Casimir bounds for spins 1 and 2 on a polyhedron of 14 triangles and 6 quadrilaterals

Sites 1, 2, 4, 5, 6, 7, 9…14 have spin s = 1; sites 3, 8, 15 have spin s = 2. H = Σ J Sᵢ·Sⱼ over 33 bonds:
J = 1 on the path 1–2–…–15, 1–7, 1–8, 1–10, 2–4, 2–6, 3–5, 3–6, 4–10, 4–11, 5–12, 6–13, 7–9, 7–13, 8–10, 9–14, 11–14, 11–15, 12–15, 13–15
Bound E₀, the lowest of its 6.6×10⁷ energies, by splitting H into solvable pieces.

Bounds are rounded outwards (lower ones down, upper ones up). Gaps, the slack and its shares come from the printed numbers.

If H is a sum of pieces, E₀ is at least the sum of their lowest eigenvalues. S(A) sums the spins on the sites A, so S(A)² = Σ s(s+1) + 2Σ Sᵢ·Sⱼ. Two such spins of sizes a and b, coupled to c (written a ⊗ b → c), have S(A)·S(B) = [c(c+1) − a(a+1) − b(b+1)]/2. Images are under the 12 symmetries generated by (4 6)(7 10)(11 13), (1 2)(3 8)(4 7)(5 9)(6 10)(11 13)(12 14) and (1 5 14)(2 12 9)(3 15 8)(4 13 10 6 11 7).

Minimizing each bond, E₀ ≥ −21×1×(1 + 1) − 12×1×(2 + 1) = −78. That would need S₄·S(2,3,5,10,11) = −4×2 − 3 = −11, below its minimum −7.

A star is a site with some of its neighbours. A linear program shares the couplings among stars:
  0.5 S₄·S(2,3,5,10,11) ≥ −0.5×1×(6 + 1) = −3.5 [6 images]
  0.5 S₁·S(2,7,8,10) ≥ −0.5×1×(5 + 1) = −3 [6 images]
  0.5 S₃·S(2,4,5,6) ≥ −0.5×2×(4 + 1) = −5; likewise S₈·S(1,7,9,10) and S₁₅·S(11,12,13,14)
Pairs in several pieces get their full J: 2×0.5 = 1 on 1–2, 1–7, 1–8, 3–4, 4–10 (and pairs equivalent by symmetry). So E₀ ≥ −6×3.5 − 6×3 − 3×5 = −54. No weights do better: ⟨Sᵢ·Sⱼ⟩ = −2 on 1–2, 1–8; −1 on 1–7, 4–10; −3 on 3–4 (and images) obeys all such inequalities at this energy. But it makes S(1,7,8)² = 10 + 2×(−1 − 2 − 3) = −2, below its minimum 0.

Adding triangles:
  0.5 S₁·S(2,7,10) ≥ −0.5×1×(3 + 1) = −2 [6 images]
  0.25 S(1,7,8)² ≥ 0 [12 images]
  0.5 S(4,10,11)² ≥ 0; likewise S(6,7,13)²
Pairs in several pieces get their full J: 2×0.5 = 1 on 1–2, 1–7, 1–8, 3–4 (and pairs equivalent by symmetry). Subtract the squares' s(s+1) terms, 9×2 + 3×6 = 36. So E₀ ≥ −6×2 − 36 = −48. Bicliques such as S(1,9)·S(7,8,10) gain nothing.

S(A)², S(B)² and S(A)·S(B) commute, so mixed pieces are solvable too, bonded or not:
  −(6/77) S₁·S(2…6) + (19/154) S(2…6)² is least at 1 ⊗ 0 → 1: −(6/77)×0 + (19/154)×0 = 0 [6 images]
  (3/7) S₄·S(2,3,5,10,11) + (9/154) S(2,3,5,10,11)² is least at 1 ⊗ 3 → 2: (3/7)×(−4) + (9/154)×12 = −78/77 [6 images]
  −(3/77) S(4,10)·S(5,12,14,15) + (1/154) S(4,10)² + (3/154) S(5,12,14,15)² is least at 2 ⊗ 2 → 4: −(3/77)×4 + (1/154)×6 + (3/154)×6 = 0 [12 images]
  (9/77) S₁·S(2,7,8,10) + (3/154) S(2,7,8,10)² is least at 1 ⊗ 3 → 2: (9/77)×(−4) + (3/154)×12 = −18/77 [6 images]
  (59/77) S₁·S₂ ≥ −(59/77)×1×(1 + 1) = −118/77; likewise S₅·S₁₂ and S₉·S₁₄
  −(3/77) S₁·S₃ ≥ −(3/77)×1×2 = −6/77; likewise S₂·S₈, S₃·S₁₂, S₅·S₁₅, S₈·S₁₄ and S₉·S₁₅
  −(68/77) S₁·S₉ ≥ −(68/77)×1×1 = −68/77; likewise S₂·S₅ and S₁₂·S₁₄
  −(3/77) S₃·S₇ ≥ −(3/77)×2×1 = −6/77 [12 images]
  −(4/7) S₄·S₆ ≥ −(4/7)×1×1 = −4/7; likewise S₇·S₁₀ and S₁₁·S₁₃
Pairs in several pieces get their full J: 59/77 + 2×9/77 + 4×3/77 − 2×6/77 = 1 on 1–2; 3×3/77 − 3/77 − 6/77 = 0 on 1–3; 9/77 + 3/77 − 2×3/77 − 6/77 = 0 on 1–4; 2×3/77 − 6/77 = 0 on 1–5; 3/7 + 2×19/77 + 9/77 − 3/77 = 1 on 1–7; 2×19/77 + 3×9/77 + 4×3/77 = 1 on 1–8; 2×19/77 + 2×9/77 + 4×3/77 − 68/77 = 0 on 1–9; 9/77 − 3×3/77 = 0 on 1–11, 3–7; 3/7 + 2×19/77 + 2×3/77 = 1 on 3–4; 2×19/77 + 2×3/77 − 4/7 = 0 on 4–6; 2×3/7 + 9/77 + 2×1/77 = 1 on 4–10 (and pairs equivalent by symmetry). Subtract the squares' s(s+1) terms, (39/7)×2 + (111/77)×6 = 1524/77. So E₀ ≥ −6×78/77 − 6×18/77 − 3×118/77 − 6×6/77 − 3×68/77 − 12×6/77 − 3×4/7 − 1524/77 = −414/11.

Any state's mean energy bounds E₀ from above. A collinear state with 2, 5, 8, 9, 11, 13 down frustrates 1–7, 1–10, 3–4, 3–6, 4–10, 6–7, 8–9, 12–15, 14–15 and gives −7×2 − 17×1 + 4×1 + 5×2 = −17. In a coupled state Sᵢ acts as gᵢS(A) (projection theorem), with g = 1 at first. Joining A to B adds the energy K times the product S(A)·S(B), where K = Σ J gᵢgⱼ over the bonds between them:
  Align S(2,5) to 2: g = 1/2.
  Align S(11,13) to 2: g = 1/2.
  S(2,5) with S₃, 2 ⊗ 2 → 2: product (6 − 6 − 6)/2 = −3, K = 2×1×(1/2) = 1, energy −3; g scales by 1/2 and 1/2.
  S(2,3,5) with S₁₀, 2 ⊗ 1 → 3: product (12 − 6 − 2)/2 = 2, K = 0, energy 0; g scales by (6 + 2)/12 = 2/3 and 1/3.
  S(2,3,5,10) with S₄, 3 ⊗ 1 → 2: product (6 − 12 − 2)/2 = −4, K = 2×1×(1/6) + 2×1×(1/3) = 1, energy −4; g scales by (12 − 4)/6 = 4/3 and −1/3.
  S(2,3,4,5,10) with S₇, 2 ⊗ 1 → 3: product (12 − 6 − 2)/2 = 2, K = 0, energy 0; g scales by (6 + 2)/12 = 2/3 and 1/3.
  S(2,3,4,5,7,10) with S₆, 3 ⊗ 1 → 2: product (6 − 12 − 2)/2 = −4, K = 2×1×(4/27) + 1×(8/27) + 1×(1/3) = 25/27, energy −100/27; g scales by (12 − 4)/6 = 4/3 and −1/3.
  S(11,13) with S₁₅, 2 ⊗ 2 → 2: product (6 − 6 − 6)/2 = −3, K = 2×1×(1/2) = 1, energy −3; g scales by 1/2 and 1/2.
  S(11,13,15) with S₁₂, 2 ⊗ 1 → 1: product (2 − 6 − 2)/2 = −3, K = 2×1×(1/4) + 1×(1/2) = 1, energy −3; g scales by (6 − 3)/2 = 3/2 and −1/2.
  S₉ with S(11,12,13,15), 1 ⊗ 1 → 2: product (6 − 2 − 2)/2 = 1, K = 0, energy 0; g scales by 1/2 and 1/2.
  S(9,11,12,13,15) with S₁₄, 2 ⊗ 1 → 1: product (2 − 6 − 2)/2 = −3, K = 1×(1/2) + 2×1×(3/16) + 1×(3/8) = 1.25, energy −3.75; g scales by (6 − 3)/2 = 3/2 and −1/2.
  S(2…7,10) with S₈, 2 ⊗ 2 → 2: product (6 − 6 − 6)/2 = −3, K = 1×(4/9) + 1×(32/81) = 68/81, energy −68/27; g scales by 1/2 and 1/2.
  S(2…8,10) with S(9,11…15), 2 ⊗ 1 → 1: product (2 − 6 − 2)/2 = −3, K = 131/192, energy −131/64; g scales by (6 − 3)/2 = 3/2 and −1/2.
  S₁ with S(2…15), 1 ⊗ 1 → 0: product (0 − 2 − 2)/2 = −2, K = 1×(4/27) + 1×(1/3) + 1×(3/4) + 1×(8/27) = 55/36, energy −55/18.
So E₀ ≤ −3×3 − 4 − 100/27 − 3.75 − 68/27 − 131/64 − 55/18 < −28.074, with S = 0.

method | certified E₀ | relative gap to −30.809
33 bonds | ≥ −78.000 | 153%
+ 255 stars | ≥ −54.000 | 75%
+ 14 triangles | ≥ −48.000 | 56%
+ 27 bicliques | ≥ −48.000 | 56%
57 pieces as above | ≥ −37.637 | 22%
best mixed pieces found on pairs, ≤ 6 connected sites, stars or bicliques (0.2 s) | ≥ −34.559 | 12%
SDP, ⟨O†O⟩ ≥ 0 for O linear in the spins (16 moments, <0.1 s) | ≥ −43.393 | 41%
SDP, O quadratic (590 moments, 0.8 s) | ≥ −32.250 | 4.7%
collinear | ≤ −17.000 | 45%
coupled | ≤ −28.074 | 8.9%
matrix-product state (80 multiplets kept, S = 0, 4 s) | ≤ −30.809 | 0

Uncertified ⟨Sᵢ·Sⱼ⟩, averaged over images, in the matrix-product state (coupled state in brackets): −0.92 (−0.56) on 1–2, −0.59 (−0.61) on 1–7, −1.46 (−1.38) on 1–8, −1.47 (−1.34) on 3–4, −0.56 (−0.46) on 4–10. The last split's slack, −30.809 + 37.637 = 6.828, divides among its pieces by how far their means in that state (from unrounded correlations) exceed their minima:
piece | mean | minimum | share with images
(59/77) S₁·S₂ | −0.71 | −118/77 | 36%
−(3/77) S(4,10)·S(5,12,14,15) + (1/154) S(4,10)² + (3/154) S(5,12,14,15)² | 0.095 | 0 | 17%
−(6/77) S₁·S(2…6) + (19/154) S(2…6)² | 0.164 | 0 | 14%
−(3/77) S₃·S₇ | −0.015 | −6/77 | 11%
(3/7) S₄·S(2,3,5,10,11) + (9/154) S(2,3,5,10,11)² | −0.915 | −78/77 | 9%
−(3/77) S₁·S₃ | −0.019 | −6/77 | 5%
−(68/77) S₁·S₉ | −0.77 | −68/77 | 5%
(9/77) S₁·S(2,7,8,10) + (3/154) S(2,7,8,10)² | −0.217 | −18/77 | 1%
−(4/7) S₄·S₆ | −0.544 | −4/7 | 1%
Rounding makes the shares total 99%.